Error bounds on the O–P spin correlation in triplet HOP

HOP lies in the yz plane, with z pointing from O to P and H on the +y side. It has O–H = 0.97 Å, O–P = 1.66 Å and ∠HOP = 114°. Ĥ is the Coulomb Hamiltonian of 12 electrons (12 more are frozen) in 9 orbitals: 6a′² 7a′² 8a′² 2a″² 9a′² 10a′¹ 3a″¹ of Hartree–Fock (ROHF) in cc-pVDZ, and the 2 virtual combinations closest to the STO-3G space. Its rounded integrals define a finite-basis problem, not the continuum one. Energies are in mEh, with totals counted from E(ROHF) = −416.158 Eh. The spin-averaged Fock levels are 6a′ −1361 (76% on O), 7a′ −789, 8a′ −632 (65% on O), 2a″ −546 (92% on O), 9a′ −509 (54% on P), 10a′ −137 (96% on P), 3a″ −122 (92% on P), 11a′ 376 (64% on P) and 12a′ 571 (55% on H). Percentages are uncertified weights of orbitals on atoms and, below, of vectors in excitations i → a of the ROHF determinant (only the largest are listed).

ψ is the lowest of 1722 ³A″ states (in Cs), and A is the O–P spin correlation, the scalar product of the valence spins on the two atoms. Operators are projected on these states. Atomic orbitals are the valence STO-3G functions, projected on the active orbitals and Löwdin-orthogonalized. Enclose ⟨A⟩ in ψ from the means E, a and standard deviations σ, Δ of Ĥ, A in trial states φ: configuration interaction truncated by excitation rank. A sharp floor under the second level may be used. Bounds are rounded outwards. Widths are taken from the printed bounds; other table entries, intermediate steps and diagnostics use unrounded values.

As an exception, ratios quoted in the text come from the printed numbers. Bounds on sin θ are rounded up, and the worst-case cos θ down.

On the ³A″ states, verified factorizations give A₋ = −3 ≤ A ≤ A₊ = 0.5. The determinant's Δ² = 0.765² is 20% 7a′ → 12a′, 18% 6a′ → 11a′ and 11% 9a′ → 11a′, and its σ² = 307² is 8.7% 7a′² → 12a′², 8.1% 7a′ 8a′ → 12a′² and 7.6% 9a′² → 11a′². The second ³A″ level (91% 9a′ → 10a′), rounded down, is β = 162. A verified Cholesky factorization of Ĥ − β plus a rank-one term proves that only ψ lies below it (this step needs the whole matrix, and is not timed below).

Write ψ = φ cos θ + χ sin θ, with χ ⊥ φ. Any admixture of levels above β adds to the spread of φ's energy, so (Temple, Eckart) tan θ ≤ σ/(β − E), which for CISD is 71.65/(162 + 50.3): at worst, sin θ = 0.3198 and cos θ = 0.9474. If B ⪰ 0 has mean b in φ, Cauchy–Schwarz gives ⟨B⟩ ≥ ⟨ψ|B|φ⟩²/b ≥ (b cos θ − Δ sin θ)²/b for a positive bracket (Weinhold). Here a = −0.347 and Δ = 0.8328. For B = A + 3 the bracket is 2.653×0.9474 − 0.8328×0.3198 = 2.247, so ⟨A⟩ ≥ −3 + 2.247²/2.653 ≈ −1.10. For B = 0.5 − A the bracket is 0.847×0.9474 − 0.8328×0.3198 = 0.536, so ⟨A⟩ ≤ 0.5 − 0.536²/0.847 ≈ 0.17.

The same steps for each trial state, with the milliseconds taken to find it, give:
φ | dimension | ms | E | σ | a | Δ | sin θ ≤ | lower | upper
ROHF | 1 | <0.1 | 0.0 | 307 | −0.280 | 0.765 | 0.885 | −2.88 | A₊
CIS | 32 | 0.7 | −1.6 | 304 | −0.296 | 0.772 | 0.881 | −2.87 | A₊
CISD | 250 | 5 | −50.3 | 71.7 | −0.347 | 0.833 | 0.320 | −1.10 | 0.17
CISDT | 824 | 110 | −51.3 | 49.1 | −0.347 | 0.834 | 0.225 | −0.84 | 0.02
CISDTQ | 1449 | 620 | −52.0 | 11.0 | −0.348 | 0.836 | 0.0515 | −0.44 | −0.26
CISDTQ5 | 1698 | 890 | −52.0 | 0.694 | −0.348 | 0.836 | 0.00325 | −0.354 | −0.342

The ROHF value, −0.2802, is first excluded by CISDTQ5, and that proves that correlation in this space lowers ⟨A⟩ by 0.061 to 0.074. ⟨A⟩ is negative, as CISDTQ is the first to prove. The width at CISDTQ5 is 18% of 0.0675, the distance from ROHF's −0.2802 to the uncertified true −0.3477.

Diagonalization (uncertified) gives E₀ = −52.00 and ⟨A⟩ = −0.3477, and locates the slack. For some of the trial states, the table compares the bound on sin θ that an exact E₀ would allow with the true value, and then shows what the error χ is made of and how much it changes ⟨A⟩:
φ | E − E₀ | Eckart's √((E − E₀)/(β − E₀)) | true sin θ | χ | unsigned cosine of χ and (A − a)φ | linear term, sin 2θ ⟨χ, Aφ⟩ | ⟨A⟩ − a
CISD | 1.7 | 0.090 | 0.027 | 56% triples | 0.0084 | −0.00038 | −0.00024
CISDT | 0.73 | 0.059 | 0.016 | 89% quadruples | 0.039 | −0.0010 | −0.0010
CISDTQ | 0.029 | 0.012 | 0.0027 | 94% 5-fold excitations | 0.0034 | 1.6×10⁻⁵ | 1.7×10⁻⁵
CISDTQ5 | 0.00012 | 0.00075 | 0.00017 | 98% 6-fold excitations | 0.0017 | 5.0×10⁻⁷ | 5.1×10⁻⁷

At CISDT, the bound on sin θ is 14 times the truth: it allows for an error only 214 above E₀, while the root-mean-square excitation is 3100. For CISDT, (A − a)φ is 70% singles and χ mainly quadruples, and taking the two as parallel overstates the linear term 26-fold.

With CISDTQ5's sin θ ≤ 0.00325, other observables are bounded too:
observable | range | ROHF | a | Δ | lower | upper
spin population of P, n↑ − n↓ on that atom for the largest S_z | [−2, 4] | 1.8826 | 1.8602 | 0.611 | 1.8562 | 1.8643
valence population of H, the number of electrons in its atomic orbital | [0, 2] | 0.7383 | 0.7494 | 0.624 | 0.7453 | 0.7535

Varying O–P, with new orbitals, CISDTQ5 gives:
O–P | β − E | σ | sin θ ≤ | range | a | Δ | lower | upper
1.40 Å | 233 | 0.687 | 0.00295 | [−3, 0.5] | −0.2951 | 0.803 | −0.2999 | −0.2903
1.66 Å | 214 | 0.694 | 0.00325 | [−3, 0.5] | −0.348 | 0.836 | −0.354 | −0.342
1.90 Å | 183 | 0.681 | 0.00371 | [−3, 0.5] | −0.417 | 0.867 | −0.424 | −0.410
2.20 Å | 136 | 0.552 | 0.00407 | [−3, 0.5] | −0.560 | 0.906 | −0.567 | −0.552
2.70 Å | 86 | 0.181 | 0.00211 | [−3, 0.5] | −0.9109 | 0.894 | −0.9147 | −0.9070

So ⟨A⟩ falls at each step from 1.40 Å to 2.70 Å.